Gap of a valence-bond solid of spin 2

An infinite chain repeats the sites A, B, of spins 2, 2. H = Σhᵢ has 2P(4) on AB and 2P(2) + P(3) + 2P(4) on BA, where P(J) projects two neighbours on total spin J. Bound the bulk gap Δ.

All bounds are rounded outwards (lower ones down, upper ones up). The percentage width comes from the printed bounds, as does the percentage after “at least”, which is rounded down.

The ground state Ω has n = 1, 3 spin-½ singlets on AB, BA, which caps J at 3, 1, and is unique by the AKLT argument. With x = Sᵢ·Sᵢ₊₁:
AB: J = 0, 1, 2, 3, 4 has x = −6, −5, −3, 0, 4, so h = (x + 6)(x + 5)(x + 3)x/1260
BA: J = 0, 1, 2, 3, 4 has x = −6, −5, −3, 0, 4, so h = (x + 6)(x + 5)(5x² − 21x + 12)/360

Upper bounds. The single mode ΣuᵢSᵢᶻΩ is orthogonal to Ω. Sᵢᶻ raises a bond's total spin J by at most 1, so the bond costs K|uᵢ − uᵢ₊₁|², with K the product of the top J's probability, the mean squared matrix element and the first penalty. Correlations are ⟨SᵢᶻSⱼᶻ⟩ = (Sᵢ+1)(Sⱼ+1)/3 times −n/(n+2) for each bond between.
bond | J: probability | squared element | K | −n/(n+2)
AB | 0: 1/10, 1: 27/100, 2: 7/20, 3: 7/25 | 3 → 4: 3/7 | 6/25 | −1/3
BA | 0: 2/5, 1: 3/5 | 1 → 2: 7/6 | 7/5 | −3/5
For uᵢ = (−1)ⁱ a cell has energy 164/25 and squared norm 14, so Δ ≤ 82/175. Optimizing a plane wave that alters Ω's matrix-product tensors on 1, 2, 3 sites (10, 62, 202 parameters, 0.2 s) gives Δ ≤ 0.395, 0.330, 0.322 at a phase per cell of 0. On 2 sites, waves with Sᶻ = 0, 1, 2 give 0.330, 0.330, 0.863.

On three sites the penalized spins of the two bonds overlap by 6j symbols. The lowest sectors of h₁ + h₂ with several states in which both bonds can be penalized:
sites | total spin | bond spins | overlaps | least nonzero level
ABA | 2 | 4 × 2,3,4 | [[6√5/35,3√7/70,1/70]] | (E − 2)(350E³ − 1750E² + 2585E − 1176) = 0, E = 0.9478
ABA | 3 | 4 × 2,3,4 | [[3√10/14,√21/14,1/14]] | (E − 2)(14E³ − 70E² + 83E − 24) = 0, E = 0.4346
ABA | 4 | 4 × 2,3,4 | [[√110/14,√77/14,3/14]] | (E − 2)(14E² − 70E + 67) = 0, E = (35 − √287)/14
ABA | 5 | 4 × 3,4 | [[√3/2,1/2]] | 2E² − 10E + 11 = 0, E = (5 − √3)/2
BAB has the same least levels as ABA.
Over all sectors, listed or not, the nonzero levels are at least 0.4346 on ABA and BAB. As H² ≥ Σ(hᵢ + hᵢ₊₁)² − Σhᵢ², and h² is at most its largest weight times h, H² ≥ γH holds with γ, set by AB, equal to 0.4346 + 0.4346 − 2, which is not positive.

A short certificate, checked exactly:
on ABAB, 0.52{h₁,h₂} + {h₁,h₃} + 0.52{h₂,h₃} + 0.98P₁(4) + 2.26P₂(2) + 0.65P₂(3) + 3.6P₂(4) + 0.98P₃(4) ≥ 0
on BABA, 0.48{h₁,h₂} + {h₁,h₃} + 0.48{h₂,h₃} + 0.8P₁(2) + 0.1P₁(3) + 0.2P₁(4) + 1.88P₂(4) + 0.78P₃(2) + 0.17P₃(3) + 0.04P₃(4) ≥ 0
More distant products are ≥ 0, so adding the translates gives H² ≥ 0.08H, and Δ ≥ 0.08.

Lower bounds. Let εₘ be the least nonzero level of m consecutive terms with open ends. Terms more than 1 apart commute, so their products are ≥ 0, and ‖h‖ ≤ 2. Squaring the block and adding its translates, as Knabe did, then gives Δ ≥ (mεₘ − 2)/(m − 1), which no length below makes positive. Gosset and Mozgunov's weights j(m + 1 − j) on the terms give (35/32)(ε₅ − 2/7) at m = 5. More flexibly, a semidefinite program makes Σᵢⱼhᵢhⱼ/(m − |i − j|) − γΣhᵢ/m + Y⊗1 − 1⊗Y ≥ 0 on the block, where Y acts on the excited states of m − 1 terms, within each total spin. Over all translates Y cancels and only distant products are missing, so H² ≥ γH and Δ ≥ γ.
m | largest matrix | εₘ ≥ | its total spin and sites | Gosset–Mozgunov | unknowns in Y | γ | seconds
2 | 5 | 0.4346 | 3, ABA | none | 4 | fails (≈ −0.95) | 0.03
3 | 17 | 0.3835 | 2, ABAB | none | 68 | 0.128 | 0.1
4 | 70 | 0.3832 | 3, ABABA | none | 1103 | 0.298 | 1
5 | 295 | 0.3733 | 3, ABABAB | 0.0957 | – | not run | 0.4

What mattered at m = 4. Each version of that inequality is limited by a worst block state (uncertified), whose products at distance 0, 1, … add up to about the best γ, in units of its energy. With Y = 0 it has 17, 33, 33, 17% of its energy on successive terms (averaged over degenerate states), whereas Y forces equal shares, on average over where the block starts.
version | % of its energy in the leading parts of h | products by distance | γ
Y = 0 | AB(4): 49, BA(2): 43, BA(3): 8, the rest: <1 | 1.921, −2.176, 0.227, 0.005 | none
no products beyond distance 1 | AB(4): 48, BA(2): 43, BA(3): 9, the rest: <1 | 1.909, −2.124 | none
full | AB(4): 51, BA(2): 43, BA(3): 6, the rest: <1 | 1.944, −1.916, 0.258, 0.012 | 0.298

So 0.298 ≤ Δ ≤ 0.322, a width of 7.5% of the upper bound. The bound from the best explicit u above is too high by at least 45%.